Barta bounds for the 4fφ level of FH⁹⁺ at R = 0.6

An electron in ℝ³ has H = −½Δ − 9/r_A − 1/r_B in atomic units, with A and B fixed 0.6 apart. With ξ = (r_A+r_B)/0.6 and η = (r_B−r_A)/0.6, 4fφ is ρ³e^(3iφ)f(ξ)g(η), in cylindrical ρ and φ, where f has no node and g has no node. We enclose its energy E without any integral.

Bounds are rounded outwards (lower ones down, upper ones up). Gaps come from the printed bounds.

The atomic ψ = ρ³e^(3iφ)exp(−(9/4)r_A) has Hψ/ψ = −81/32 − 1/r_B, which has no floor. With both cusps, ρ³e^(3iφ)exp(−(9/4)r_A − (1/4)r_B) has Hψ/ψ = −41/16 − (9/16)cos θ, where AB subtends θ at the electron, so −25/8 ≤ E ≤ −2.

For E = −(50/9)p², 2r_Ar_B(H−E) acts on fg as the sum of
X = −(ξ²−1)∂² − 8ξ∂ + p²(ξ²−1) − 6ξ and Y = −(1−η²)∂² + 8η∂ + p²(1−η²) − 4.8η.
X's lowest eigenvalue α and Y's lowest β grow with p and cancel at 4fφ, so α + β ≥ 0 at some p proves E ≥ −(50/9)p². By Barta's inequality they lie within the ranges of Xf/f and Yg/g for positive trial functions.

From below, take p = 0.752, t = (ξ−1)/(ξ+1) in [0,1), and f = (ξ+1)^(−0.01) e^(−0.752ξ). Then Xf/f has the term (1.504×3.99 − 6)ξ ≥ 0.00096, and the rest is 0.0550 + 0.0299t, which runs from 0.0550 at t = 0 to 0.0849 at 1. Adding the ξ term's 0.00096, α ≥ 0.056.
Put g = exp(∫v dη) with v = 0.6. Then Yg/g = 0.5655 − 4.8η − 0.5655η² − (1−η²)(0.36) + 8η(0.6)
= 0.2055 − 0.2055η²,
whose turning and end values are 0.0000 at η = −1, 0.2055 at 0 and 0.0000 at 1. So β ≥ 0.000, α + β ≥ 0.056, and E ≥ −(50/9)(0.752)² ≥ −3.142. Here and below, coefficients are shown rounded, but each step and value uses the exact ones.

From above, take p = 0.742, and f = (ξ+1)^(0.04) e^(−0.742ξ). Then Xf/f has the term (1.484×4.04 − 6)ξ ≤ −0.00464, and the rest is −0.2194 − 0.1216t, which runs from −0.2194 at t = 0 to −0.3410 at 1. Adding the ξ term's −0.00464, α ≤ −0.224.
Put g = exp(∫v dη) with v = 0.6. Then Yg/g = 0.5506 − 4.8η − 0.5506η² − (1−η²)(0.36) + 8η(0.6)
= 0.1906 − 0.1906η²,
whose turning and end values are 0.0000 at η = −1, 0.1906 at 0 and 0.0000 at 1. So β ≤ 0.191, α + β ≤ −0.033, and E ≤ −(50/9)(0.742)² ≤ −3.058.

At p = 0.752, β's floor 0.000 becomes −4.80 without the coefficient 0.6.

Tuning p and the polynomials in the two exponents, of the listed degrees in t and η, gives these bounds on E. It starts from a fit to the finite-difference results below. The slack is how far the floors lie under α and β at the true p.
degrees | lower | upper | gap/(−E) | slack under α, β | time
0, 0 | −4.94 | −2.06 | 93% | 0.03, 5 | 4 ms
0, 1 | −3.126 | −3.071 | 1.8% | 0.03, 0.2 | 30 ms
1, 2 | −3.0898 | −3.0877 | 0.068% | 0.0002, 0.003 | 70 ms
1, 3 | −3.0893 | −3.0882 | 0.036% | 0.0002, 0.0002 | 60 ms
2, 4 | −3.0891427 | −3.0891356 | 0.00023% | 1×10⁻⁵, 3×10⁻⁶ | 70 ms

Finite differences, uncertified, give E ≈ −3.08914 and α = −β ≈ −0.1717.